Choosing operators to bound an observable: one N–H σ bond and one N–N π bond of isodiazene

Isodiazene (H₂N₂, SMILES [NH2+]=[N-], with its heavy atoms numbered from the left). Bond lengths in Å: N1–N2 1.19; N1–H4 1.06. We keep 4 electrons in 4 localized RHF/cc-pVDZ orbitals, and freeze the other 12. Filled in the mean field: 1 = σ(N1–H4), 2 = π(N1–N2). Empty: 3 = π*(N1–N2), 4 = σ*(N1–H4).

Let a_p and b_p remove an up and a down electron from orbital p, and E_pq = a_p†a_q + b_p†b_q. Then H = Σ h_pq E_pq + ½ Σ (pq|rs) (E_pq E_rs − δ_qr E_ps) is defined by these rounded integrals, with h_pq = h_qp and (pq|rs) = (qp|rs) = (rs|pq). Any others are set to zero. That can drop small repulsion integrals, apart from their mean field, which we add to h. With that and the rounding, this H is only a model of the active space. Energies are in millihartree.
h11 = −2581, h22 = −2079, h33 = −1402, h44 = −1552, h14 = −286, h23 = −293
(11|11) = 769, (11|22) = 497, (11|33) = 391, (11|44) = 664, (22|22) = 574, (22|33) = 511, (22|44) = 458, (33|33) = 630, (33|44) = 375, (44|44) = 638
(12|12) = 35, (13|13) = 17, (14|14) = 165, (23|23) = 134, (24|24) = 17, (34|34) = 11
(11|14) = 66, (11|23) = 124, (22|14) = 120, (22|23) = 69, (33|14) = 86, (33|23) = −71, (44|14) = 23, (44|23) = 100
(12|13) = 24, (12|24) = 20, (12|34) = 16, (13|24) = 14, (13|34) = 11, (14|23) = 47, (24|34) = 12

E₀ is the lowest energy of this finite-basis H for 4 electrons with total spin 0. ⟨H⟩ is linear in the moments γ_pq = ⟨E_pq⟩ and Γ(pq|rs) = ⟨E_pq E_rs⟩ − δ_qr γ_ps, the spin-free one- and two-electron reduced density matrices (RDMs). As H is real, we can take the state to be real, with γ_pq = γ_qp and Γ(pq|rs) = Γ(rs|pq) = Γ(qp|sr). Minimizing ⟨H⟩ over all values of the moments that meet a chosen set of necessary conditions is a semidefinite program, and gives a lower bound (the variational 2-RDM method, or bootstrap).

Our operators are the excitations E_pq, the triplet excitations M_pq = √6 b_p†a_q, the singlet pairs S_pq = b_q a_p + b_p a_q, the triplet pairs T_pq = √6 a_q a_p, the hole pairs S† and T†, and c_p = √2 a_p and c†. The square roots only clear fractions. Averaging a state over all directions of its spin leaves γ and Γ unchanged, so we always do so, for trial states too. Then γ and Γ determine the averages of our operators' products. Normal ordering gives
⟨M_pq†M_rs⟩ = 3δ_pr γ_qs − Γ(qp|rs) − 2Γ(qs|rp)
⟨S_pq†S_rs⟩ = Γ(pr|qs) + Γ(ps|qr)
For holes, add 2δ_pq w_rs + 2δ_rs w_pq − δ_ps w_rq − δ_rq w_ps to each Γ(pq|rs), where w = δ − γ.

The N-representability conditions that we impose are:
- Sum rules, two for the number of electrons and one for the total spin: Σ γ_pp = 4, Σ_r Γ(pq|rr) = 3γ_pq and Σ_r Γ(pr|rq) = 0.
- Box bounds: 0 ≤ γ_pp ≤ 2, 0 ≤ Γ(pp|qq) ≤ 4, and any other γ is within ±1 and Γ within ±2.
- ⟨A†A⟩ ≥ 0 for each single operator A above.
- The square O†O has ⟨O†O⟩ ≥ 0 for every real combination O of the operators in a chosen basis, so that their moment matrix ⟨A†B⟩ is positive semidefinite. It has a block for each type of operator, and the constant 1 counts as type E. Complete blocks give the P (S, T), Q (S†, T†) and G (E, M) conditions.

This H is small enough to diagonalize, so we do that first. To make a trial state, we take the main kets of the exact lowest state, and optimize and round their amplitudes. This trial state, which we don't normalize, gives an upper bound. In its kets, pq creates the singlet pair a_p†b_q† + a_q†b_p†, and pp creates a_p†b_p†.
ψ = 200|11 22⟩ − 27|11 33⟩ − 18|22 44⟩ − 7|11 23⟩ + 3|12 34⟩ + 3|33 44⟩ − 2|11 44⟩ − 2|14 23⟩
Its energy is U ≈ −6095.772, and its correlation energy, counted from its first ket, is 37. The orbitals hold 1.98, 1.96, 0.04 and 0.02 electrons. By the gap we mean U minus the lower bound, and by a gain or loss a rise or fall of the lower bound. We also solve with complete blocks beforehand, and use that bound and E₀ to judge our progress and decide when to stop.

We want to bound X = γ22 in the lowest state with this number and spin. It is the number of electrons in orbital 2, and is 1.960 in ψ. That lowest state has ⟨H⟩ ≤ U, so we add that to the conditions, and find the least and the greatest X that they allow. We start from 23 operators, add 2 by a greedy search for the energy's bound, and drop 5 that add little to it. That gives this basis:
Block E: all but E11
Block M: M23, M32
Block T: T14, T23

We first find the interval that complete blocks allow, so that we can stop if ours gets nearly as narrow. At each step we look for single operators or groups of up to three that would rule out the solution at either end, and shortlist them by cheap estimates that use ψ. We try each candidate by solving for both ends again, and keep the one that narrows the interval most per operator. Those that we show or work through are picked afterwards: the winner, the best for each end and for the energy, and a sample that favours the better ones. We give each with the lowest eigenvalue that its block would have at each end's solution, and with what it would gain for the energy's own lower bound. The ends are rounded outwards, and their rises and falls follow from the rounded ends. Choices are made before rounding, and ties or very near ties are broken arbitrarily. Gains, losses and computed bounds follow from the rounded gaps, so a very small gain or loss shows as zero. Moments, matrix entries, weights and other diagnostics are each rounded from unrounded values, so they can disagree in the last digits, or show as zero when small. Numbers are computed in floating point unless they are called proved. Proved bounds are also rounded outwards, and the proof rounds U up. By the minimizer we mean the optimal moments, taken near their analytic centre if they aren't unique.

Step 1. Now 1.771 ≤ X ≤ 1.999, and the gap is 23.87. We try 12 candidates, and show 11.
The solution with the least X has Γ(22|23) = −0.193 (−0.07 in ψ; coefficient 138 in ⟨H⟩, counting every term with this moment), γ22 = 1.77 (1.96 in ψ), γ23 = −0.019 (−0.06 in ψ; coefficient −586 in ⟨H⟩), γ33 = 0.23, Γ(22|22) = 1.71, Γ(22|33) = 0.07 and Γ(23|32) = 0.07. For O = M22 − 0.8 M23,
⟨O†O⟩ = [3γ22 − 3Γ(22|22)] + 0.64[3γ33 − 2Γ(22|33) − Γ(23|32)] − 1.6[3γ23 − 3Γ(22|23)] = 0.18 + 0.31 − 0.84 = −0.35, against 0.038 in ψ.
add | eigenvalue at the least X | at the greatest | rise of the least X | fall of the greatest | gain for the energy
M11 | −0.000057 | −0.000021 | 0.000 | 0.000 | 0.02
M14 | −0.044 | −0.0033 | 0.003 | 0.000 | 1.19
M14, M41 | −0.23 | −0.15 | 0.068 | 0.009 | 13.86
M22 | −0.28 | −0.00017 | 0.058 | 0.000 | 3.84
M33 | −0.26 | −0.00013 | 0.045 | 0.000 | 3.21
M41 | −0.0079 | −0.0010 | 0.001 | 0.000 | 0.16
M44 | −0.00021 | −0.000017 | 0.000 | 0.000 | 0.04
S11, S44 | −0.13 | −0.10 | 0.042 | 0.006 | 9.09
S23, S33 | −0.13 | 0.0008 | 0.053 | 0.000 | 2.45
S11†, S44† | −0.13 | −0.10 | 0.054 | 0.007 | 11.00
S22†, S23†, S33† | −0.18 | −0.00089 | 0.046 | 0.000 | 2.68
We keep M22, which flips the spin in π(N1–N2).

Step 2. Now 1.829 ≤ X ≤ 1.999, and the gap is 20.03. We try 10 candidates, and show 6.
The solution with the least X has Γ(14|14) = −0.35 (−0.18 in ψ; coefficient 165 in ⟨H⟩), Γ(11|44) = 0.04 (0.00 in ψ), γ11 = 1.96, γ44 = 0.038 and Γ(14|41) = 0.03. For O = M14 − 0.2 M41,
⟨O†O⟩ = [3γ44 − 2Γ(11|44) − Γ(14|41)] + 0.04[3γ11 − 2Γ(11|44) − Γ(14|41)] + 1.2Γ(14|14) = 0.004 + 0.231 − 0.420 = −0.185, against 0.073 in ψ.
add | at the least | at the greatest | rise | fall | energy
M11 | −0.0034 | −0.000015 | 0.001 | 0.000 | 0.13
M14, M41 | −0.23 | −0.15 | 0.064 | 0.011 | 14.15
M33 | −0.014 | −0.000005 | 0.001 | 0.000 | 0.03
M41 | −0.0059 | −0.0010 | 0.002 | 0.000 | 0.21
S11, S33, S44 | −0.17 | −0.11 | 0.039 | 0.007 | 9.83
S11†, S44† | −0.13 | −0.10 | 0.045 | 0.007 | 10.52
We keep M14 and M41.

Step 3. Now 1.8936 ≤ X ≤ 1.9880, and the gap is 5.88. We try 10 candidates, and show 8.
The solution with the least X has γ22 = 1.89 (1.96 in ψ) and Γ(22|23) = −0.14 (−0.07 in ψ; coefficient 138 in ⟨H⟩). For A = M22, B = M44 and C = M23,
⟨A†A⟩ = 3γ22 − 3Γ(22|22) = 0.070
⟨A†B⟩ = −Γ(22|44) − 2Γ(24|42) = −0.048, ⟨B†B⟩ = 3γ44 − 3Γ(44|44) = 0.033
⟨A†C⟩ = 3γ23 − 3Γ(22|23) = 0.112, ⟨B†C⟩ = −Γ(23|44) − 2Γ(24|43) = 0.011, ⟨C†C⟩ = 3γ33 − 2Γ(22|33) − Γ(23|32) = 0.27
So O = A + 0.9B − 0.4C has ⟨O†O⟩ = −0.044, against 0.016 in ψ.
add | at the least | at the greatest | rise | fall | energy
M11 | −0.0080 | −0.0075 | 0.0017 | 0.0003 | 0.35
M13, M31 | −0.044 | −0.024 | 0.0014 | 0.0004 | 0.35
M24, M42 | −0.091 | −0.011 | 0.0026 | 0.0002 | 0.20
M33 | −0.023 | −0.00063 | 0.0015 | 0.0001 | 0.04
M44 | −0.029 | −0.0087 | 0.0049 | 0.0004 | 0.41
S11, S22, S33 | −0.030 | −0.021 | 0.0014 | 0.0022 | 0.84
S11†, S33†, S44† | −0.050 | −0.021 | 0.0088 | 0.0025 | 1.41
S22†, S33†, S44† | −0.066 | −0.013 | 0.0068 | 0.0018 | 1.23
We keep M44, which flips the spin in σ*(N1–H4).

Step 4. Now 1.8985 ≤ X ≤ 1.9876, and the gap is 5.47. We try 9 candidates, and show 8.
The solution with the least X has Γ(11|11) = 1.971 (1.980 in ψ) and Γ(14|14) = −0.203 (−0.179 in ψ; coefficient 165 in ⟨H⟩). For A = S11† and B = S44†,
⟨A†A⟩ = 4 − 4γ11 + 2Γ(11|11) = 0.033
⟨A†B⟩ = 2Γ(14|14) = −0.407, ⟨B†B⟩ = 4 − 4γ44 + 2Γ(44|44) = 3.94
So O = A + 0.1B has ⟨O†O⟩ = −0.0090, against 0.00049 in ψ.
add | at the least | at the greatest | rise | fall | energy
M11 | −0.0020 | −0.0015 | 0.0001 | 0.0001 | 0.03
M13, M31 | −0.0063 | −0.012 | 0.0000 | 0.0002 | 0.11
M33 | −0.0030 | −0.0014 | 0.0001 | 0.0001 | 0.03
S11, S22, S44 | −0.044 | −0.012 | 0.0058 | 0.0016 | 1.06
S22, S33, S44 | −0.088 | −0.0064 | 0.0056 | 0.0007 | 0.81
S11†, S22†, S44† | −0.027 | −0.016 | 0.0035 | 0.0016 | 0.58
S11†, S33†, S44† | −0.044 | −0.020 | 0.0074 | 0.0023 | 1.22
S11†, S44† | −0.0087 | −0.0020 | 0.0010 | 0.0001 | 0.05
We keep S11†, S33† and S44†.

Step 5. Now 1.9059 ≤ X ≤ 1.9853, and the gap is 4.25. We try 10 candidates, and show 7.
The solution with the least X has Γ(24|24) = −0.19 (−0.02 in ψ; coefficient 17 in ⟨H⟩), Γ(11|11) = 1.98, Γ(12|12) = 0.00, Γ(14|14) = −0.20, Γ(22|22) = 1.89 and Γ(44|44) = 0.017. For O = S44 + 0.1 S11 + 0.1 S22,
⟨O†O⟩ = 2Γ(44|44) + 0.02Γ(11|11) + 0.02Γ(22|22) + 0.4Γ(14|14) + 0.4Γ(24|24) + 0.04Γ(12|12) = 0.034 + 0.040 + 0.038 − 0.080 − 0.076 + 0.000 = −0.044, against 0.032 in ψ.
add | at the least | at the greatest | rise | fall | energy
M11 | −0.011 | −0.0034 | 0.0018 | 0.0009 | 0.34
M13, M24, M42 | −0.031 | −0.015 | 0.0014 | 0.0003 | 0.16
M24, M31, M42 | −0.031 | −0.017 | 0.0015 | 0.0004 | 0.20
S11, S22, S44 | −0.043 | −0.013 | 0.0083 | 0.0019 | 0.98
S22, S33, S44 | −0.081 | −0.0056 | 0.0034 | 0.0001 | 0.30
S22† | −0.084 | −0.034 | 0.0138 | 0.0037 | 1.64
S23† | −0.039 | −0.0063 | 0.0021 | 0.0001 | 0.24
We keep S22†, which puts a singlet pair into π(N1–N2).

Step 6. Now 1.9197 ≤ X ≤ 1.9816, and the gap is 2.608. We try 11 candidates, and show 6.
The solution with the least X has Γ(23|23) = −0.37 (−0.26 in ψ; coefficient 134 in ⟨H⟩), Γ(34|34) = −0.016 (0.003 in ψ; coefficient 11 in ⟨H⟩), Γ(24|24) = −0.07 (−0.02 in ψ; coefficient 17 in ⟨H⟩), Γ(22|22) = 1.91, Γ(33|33) = 0.072 and Γ(44|44) = 0.018. For O = S33 + 0.8 S44 + 0.2 S22,
⟨O†O⟩ = 2Γ(33|33) + 1.28Γ(44|44) + 0.08Γ(22|22) + 3.2Γ(34|34) + 0.8Γ(23|23) + 0.64Γ(24|24) = 0.144 + 0.023 + 0.153 − 0.051 − 0.296 − 0.045 = −0.072, against 0.033 in ψ.
add | at the least | at the greatest | rise | fall | energy
M11 | −0.0014 | −0.0041 | 0.0000 | 0.0005 | 0.052
M13, M21, M42 | −0.013 | 0 | 0.0013 | 0.0000 | 0.021
M13, M24, M42 | −0.010 | 0 | 0.0003 | 0.0000 | 0.000
S11, S33, S44 | −0.010 | −0.018 | 0.0010 | 0.0009 | 0.141
S22, S33, S44 | −0.042 | −0.018 | 0.0033 | 0.0010 | 0.318
S23† | −0.030 | −0.00089 | 0.0026 | 0.0000 | 0.101
We keep S23†, which puts a singlet pair into π(N1–N2) and π*(N1–N2).

Step 7. Now 1.9223 ≤ X ≤ 1.9816, and the gap is 2.507. We try 8 candidates.
The solution with the least X has Γ(23|23) = −0.36 (−0.26 in ψ; coefficient 134 in ⟨H⟩), Γ(34|34) = −0.021 (0.003 in ψ; coefficient 11 in ⟨H⟩), Γ(24|24) = −0.06 (−0.02 in ψ; coefficient 17 in ⟨H⟩), Γ(22|22) = 1.92, Γ(33|33) = 0.068 and Γ(44|44) = 0.018. For O = S33 + 0.8 S44 + 0.2 S22,
⟨O†O⟩ = 2Γ(33|33) + 1.28Γ(44|44) + 0.08Γ(22|22) + 3.2Γ(34|34) + 0.8Γ(23|23) + 0.64Γ(24|24) = 0.136 + 0.023 + 0.154 − 0.067 − 0.288 − 0.038 = −0.080, against 0.033 in ψ.
add | at the least | at the greatest | rise | fall | energy
M11 | −0.0029 | −0.0039 | 0.0003 | 0.0006 | 0.103
M13, M24, M42 | −0.0094 | 0 | 0.0006 | 0.0000 | 0.006
M33 | −0.0012 | −0.0017 | 0.0003 | 0.0006 | 0.103
S11, S33, S44 | −0.019 | −0.020 | 0.0021 | 0.0011 | 0.266
S22, S33 | 0.0001 | −0.0017 | 0.0000 | 0.0002 | 0.013
S22, S33, S44 | −0.050 | −0.019 | 0.0041 | 0.0012 | 0.417
S12†, S34† | −0.0059 | −0.0026 | 0.0020 | 0.0003 | 0.169
S14† | −0.00052 | −0.00012 | 0.0001 | 0.0000 | 0.001
We keep S22, S33 and S44.

Step 8. Now 1.9264 ≤ X ≤ 1.9804, and the gap is 2.090. We try 10 candidates, and show 5.
The solution with the least X has Γ(11|33) = 0.14 (0.08 in ψ). For A = M24, B = M13 and C = M34,
⟨A†A⟩ = 3γ44 − 2Γ(22|44) − Γ(24|42) = 0.006
⟨A†B⟩ = −2Γ(12|43) − Γ(13|42) = 0.0121, ⟨B†B⟩ = 3γ33 − 2Γ(11|33) − Γ(13|31) = 0.008
⟨A†C⟩ = −2Γ(23|44) − Γ(24|43) = −0.007, ⟨B†C⟩ = −3Γ(13|43) = 0.004, ⟨C†C⟩ = 3γ44 − 2Γ(33|44) − Γ(34|43) = 0.05
So O = A − 0.9B + 0.2C has ⟨O†O⟩ = −0.012, against 0.0088 in ψ.
add | at the least | at the greatest | rise | fall | energy
M13, M24 | −0.0049 | −0.0045 | 0.0003 | 0.0002 | 0.039
M13, M24, M34 | −0.0059 | −0.0048 | 0.0003 | 0.0002 | 0.045
S11 | −0.018 | −0.016 | 0.0021 | 0.0016 | 0.273
S14 | −0.0010 | −0.000081 | 0.0001 | 0.0000 | 0.007
S12†, S34† | −0.0051 | −0.0025 | 0.0007 | 0.0002 | 0.062
We keep S11, which takes a singlet pair from σ(N1–H4).

Step 9. Now 1.9285 ≤ X ≤ 1.9788, and the gap is 1.817. We try 9 candidates, and show 8.
The solution with the least X has γ33 = 0.071 (0.040 in ψ) and Γ(13|42) = −0.005 (0.000 in ψ; coefficient 28 in ⟨H⟩). For A = S14†, B = S23† and C = S33†,
⟨A†A⟩ = 2 − γ11 − γ44 + Γ(11|44) + Γ(14|41) = 0.003
⟨A†B⟩ = Γ(12|43) + Γ(13|42) = −0.0110, ⟨B†B⟩ = 2 − γ22 − γ33 + Γ(22|33) + Γ(23|32) = 0.015
⟨A†C⟩ = 2Γ(13|43) = 0.00, ⟨B†C⟩ = −2γ23 + 2Γ(23|33) = 0.22, ⟨C†C⟩ = 4 − 4γ33 + 2Γ(33|33) = 3.84
So O = A + B − 0.06C has ⟨O†O⟩ = −0.017, against 0.0061 in ψ.
add | at the least | at the greatest | rise | fall | energy
M11 | −0.0024 | −0.00086 | 0.0001 | 0.0000 | 0.017
M13, M24 | −0.0065 | −0.0060 | 0.0005 | 0.0002 | 0.065
M13, M24, M42 | −0.0077 | −0.0066 | 0.0006 | 0.0003 | 0.076
M33 | −0.00082 | −0.00031 | 0.0001 | 0.0000 | 0.017
S14 | −0.00029 | −0.000087 | 0.0000 | 0.0000 | 0.002
S14, S23 | −0.0086 | −0.0077 | 0.0012 | 0.0006 | 0.138
S23 | −0.0031 | −0.0025 | 0.0000 | 0.0001 | 0.012
S14† | −0.0078 | −0.0075 | 0.0012 | 0.0007 | 0.151
We keep S14†, which puts a singlet pair into σ(N1–H4) and σ*(N1–H4).

We have added 14 operators. We stop here, because little is left to gain in this way. A greedy search for the energy's bound, in which we allow larger groups, would have added M11, M14, M22, M41, S11, S22, S33, S44, S11†, S14†, S22†, S23†, S33† and S44† instead.
basis | least X | greatest X | energy's gap
chosen for X | 1.929 | 1.979 | 1.666
chosen for the energy | 1.929 | 1.979 | 1.675
complete | 1.932 | 1.978 | 1.480

For a proof, we bound H + fX from below with our basis, where 1/|f| is about the multiplier of the energy condition at each end. The certificates, rounded to rational numbers and verified in exact arithmetic, prove that in every state with this number and spin:
⟨H⟩ + 110X ≥ −5883.51, so ⟨H⟩ ≤ −6095.77 gives X ≥ 1.929.
⟨H⟩ − 200X ≥ −6491.39, so ⟨H⟩ ≤ −6095.77 gives X ≤ 1.979.
So we have proved 1.929 ≤ X ≤ 1.979 in the lowest state of this H with this number and spin. The exact state from our earlier diagonalization has X ≈ 1.959.